Making a bootstrap see the offset charge of a Cooper-pair box with Josephson energy −2 cos φ − 3 cos 2φ

An island has H = 4(n − g)² + V in units of e²/2C, with V = −2 cos φ − 3 cos 2φ and offset charge g = 0.3. The phase has period 2π, and n = −i d/dφ counts Cooper pairs, with no cut-off. Bound the ground energy E₀.

Bounds, including those on ε and the shift, are rounded outwards (lower ones down, upper ones up). Gaps and percentages come from the printed numbers.

The charging energy is 4n² − 2.4n + 0.36. With u = exp(iφ), n − g has the same commutators as n, so squares alone can't prove more than the ground energy at g = 0. But charges are integers, which makes P = n(n − 1) nonnegative.

The bound that ignores the offset is min ε, where ε is the local energy of any exp F at g = 0. Take
  F = 0.53 cos φ + 0.11 cos 2φ
  ∂F = −0.53 sin φ − 0.22 sin 2φ
  ε = −0.6586 − 0.3464 cos φ − 0.6782 cos 2φ + 0.4664 cos 3φ + 0.0968 cos 4φ
A sum of squares proves ε ≥ −1.38, so E₀ ≥ −1.38. With more harmonics,
  F = 0.63 cos φ + 0.13 cos 2φ − 0.02 cos 3φ
  ε = −0.9362 − 0.0728 cos φ + 0.025 cos 2φ − 0.0648 cos 3φ − 0.016 cos 4φ − 0.0624 cos 5φ + 0.0072 cos 6φ
Now ε ≥ −1.13, so E₀ ≥ −1.13. On the charge states −1, 0, 1, 2,
  H = [6.76, −1, −1.5, 0; −1, 0.36, −1, −1.5; −1.5, −1, 1.96, −1; 0, −1.5, −1, 11.56],
and the vector (0.25, 1, 0.58, 0.17) gives E₀ ≤ −0.71.

Level L imposes ⟨O†O⟩ ≥ 0 on products of up to L of V's exponentials, or up to L − 1 and one charge, and ⟨O†PO⟩ ≥ 0 on products of up to L − 1. The duals are checked exactly. The gap is the distance to the best upper bound, relative to the shift E₀(g) − E₀(0) ≈ 0.131.

L | free moments | lower bound without P | with P | gap | seconds
1 | 8 | −1.37 | −1.37 | 4.0 | 0.02
2 | 20 | −0.979 | −0.858 | 0.088 | 0.03
3 | 32 | −0.977851 | −0.846527 | 4.3×10⁻⁴ | 0.07
4 | 44 | −0.97783959 | −0.84647106 | 3.8×10⁻⁷ | 0.1

A trial state with |n| ≤ 30 gives E₀ ≤ −0.84647101. At g = 0, the last bound without P and a similar trial state put E₀(0) in [−0.97783959, −0.97783956], so the shift lies in [0.13136850, 0.13136858]. At level 2 the heaviest term with P is about 1.7 O†PO, with O ≈ 1 − 0.3u − 0.2u⁻¹, rounded to tenths and without any smaller terms.

kept at level 3 (selected cases) | lower bound | part of the full gain
no P | −0.9779 | 0%
only ⟨P⟩ ≥ 0 | −0.9779 | 0%
⟨O†PO⟩ with up to one exponential | −0.8549 | 93.7%
everything | −0.8466 | 100%

The last optimum without P has ⟨n⟩ = g and ⟨n(n − 1)⟩ = 0.042, so ⟨P⟩ ≥ 0 by itself doesn't exclude it.

As the offset varies:

g | E₀, from level 3 and a trial state
0.1 | [−0.960213, −0.960188]
0.2 | [−0.911735, −0.911705]
0.4 | [−0.788453, −0.788399]
0.5 | [−0.764730, −0.764710]